The order of the levels of a Woods–Saxon model of the protons in ²⁴O

In the continuum in three dimensions, H = −21∇² + V(r), in MeV and fm, with V(r) = −62/(1 + e^(1.5(r − 3.7))). The spin–orbit term −0.7(ℓ·s)V′/r is added, and so is the field of a uniformly charged ball of radius 3.7, which is 10/r outside it. The parameters are round model values. A level's label starts with its number of radial nodes plus one. In what order do the bound levels come, as 8 spin-½ particles fill them, and how short a proof does each step have?

Bounds are rounded outwards (lower ones down, upper ones up), and each staircase's heights away from the curve that it bounds, sometimes with an extra margin. Gaps between levels come from the printed numbers.

At a fixed energy ε, the reduced radial function obeys w″ = Qw, with Q = ℓ(ℓ + 1)/r² + (U − ε)/21 and U the whole potential. By Sturm's theorem its zeros count the sector's levels below ε, and raising Q can only remove zeros. So a staircase above Q can prove that one level is below ε, and a staircase below Q that the next is above. The table lists consecutive levels from a validated integration, with the running number of states. It then gives the gap to the next level, between the middles of their intervals and relative to the lower one's binding energy, a separating ε, and the fewest steps found for the two staircases, with at most 60 each and round radii.

level | E between | states | gap | ε | steps
1s1/2 | −41.03 and −41.02 | 2 | 29% | −37 | 5 + 2
1p3/2 | −29.26 and −29.25 | 6 | 16% | −27 | 19 + 13
1p1/2 | −24.67 and −24.66 | 8 | 31% | −21 | 12 + 7
1d5/2 | −17.05 and −17.04 | 14 | 28% | −15 | 20 + 10
2s1/2 | −12.31 and −12.30 | 16 | 31% | −10 | 12 + 21
1d3/2 | −8.474 and −8.473 | 20 | 45% | −7 | 25 + 14
1f7/2 | −4.701 and −4.700 | 28 | 67% | −3 | 22 + 36
2p3/2 | −1.572 and −1.571 | 32 | – | – | –
In this model the 8 particles close the 1p1/2 shell, at least 7.61 below 1d5/2.

Two of these pairs of staircases are written out below. On a step of height ±k², let a be k times its length. Then y = w′/w becomes k(y + k tanh a)/(k + y tanh a) for +k², and k(y − k tan a)/(k + y tan a) for −k². w starts at zero, and the last step adds a zero if it's entered with y < −k. A wall is an infinitely high step, which starts w at zero or ends the count. Each row gives the radius where a step ends, its height (proved in interval arithmetic), a, the new y and the zeros so far. The proof itself uses unrounded a and y.

For 1p1/2 < −21, ℓ = 1 and ℓ·s = −1, and a staircase above Q must give at least one zero:
r | height | a | y | zeros
0.4 | wall | – | ∞ | 0
0.74 | 10.815 | 1.118 | 4.076 | 0
1.05 | 1.974 | 0.4355 | 2.125 | 0
1.35 | 0.158 | 0.1192 | 1.329 | 0
1.7 | −0.522 | 0.2529 | 0.7742 | 0
2.6 | −0.858 | 0.8337 | −0.1281 | 0
2.9 | −0.687 | 0.2487 | −0.3524 | 0
3.2 | −0.453 | 0.2019 | −0.5490 | 0
3.5 | −0.18 | 0.1273 | −0.7231 | 0
3.9 | 0.192 | 0.1753 | −0.9066 | 0
4.4 | 0.582 | 0.3814 | −1.108 | 0
∞ | 1.092 | – | k ≈ 1.045 | 1

For 1d5/2 > −21, ℓ = 2 and ℓ·s = 1, and a staircase below Q must give no zeros:
r | height | a | y | zeros
1.25 | 2.086 | 1.805 | 1.525 | 0
1.7 | 0.36 | 0.2700 | 1.008 | 0
2.1 | −0.287 | 0.2143 | 0.6323 | 0
3.5 | −0.606 | 1.090 | −0.3362 | 0
4 | −0.288 | 0.2683 | −0.5844 | 0
4.6 | 0.16 | 0.2400 | −0.7474 | 0
∞ | 0.669 | – | k ≈ 0.8179 | 0

For 1d5/2 < −15, ℓ = 2 and ℓ·s = 1, and a staircase above Q must give at least one zero:
r | height | a | y | zeros
0.61 | wall | – | ∞ | 0
0.95 | 14.058 | 1.275 | 4.385 | 0
1.2 | 4.595 | 0.5359 | 2.715 | 0
1.4 | 2.125 | 0.2915 | 2.047 | 0
1.6 | 1.032 | 0.2032 | 1.603 | 0
1.8 | 0.332 | 0.1152 | 1.265 | 0
1.95 | −0.135 | 0.05511 | 1.046 | 0
2.1 | −0.385 | 0.09307 | 0.8540 | 0
2.3 | −0.572 | 0.1513 | 0.6302 | 0
2.5 | −0.744 | 0.1725 | 0.4257 | 0
3 | −0.846 | 0.4599 | −0.02429 | 0
3.2 | −0.771 | 0.1756 | −0.1810 | 0
3.4 | −0.647 | 0.1609 | −0.3233 | 0
3.6 | −0.491 | 0.1401 | −0.4516 | 0
3.8 | −0.313 | 0.1119 | −0.5657 | 0
4 | −0.125 | 0.07071 | −0.6663 | 0
4.2 | 0.06 | 0.04899 | −0.7548 | 0
4.5 | 0.311 | 0.1673 | −0.8539 | 0
4.9 | 0.566 | 0.3009 | −0.9487 | 0
∞ | 0.882 | – | k ≈ 0.9391 | 1

For 2s1/2 > −15, ℓ = 0 and ℓ·s = 0, and a staircase below Q must give at most one zero:
r | height | a | y | zeros
2.6 | −2.04 | 3.714 | 2.219 | 1
3 | −1.61 | 0.5075 | 0.7671 | 1
3.3 | −1.33 | 0.3460 | 0.2834 | 1
3.5 | −1.06 | 0.2059 | 0.06467 | 1
3.8 | −0.85 | 0.2766 | −0.1932 | 1
4.1 | −0.53 | 0.2184 | −0.3770 | 1
4.4 | −0.22 | 0.1407 | −0.5004 | 1
4.9 | 0.05 | 0.1118 | −0.6333 | 1
6 | 0.39 | 0.6869 | −0.6598 | 1
∞ | 0.7 | – | k ≈ 0.8367 | 1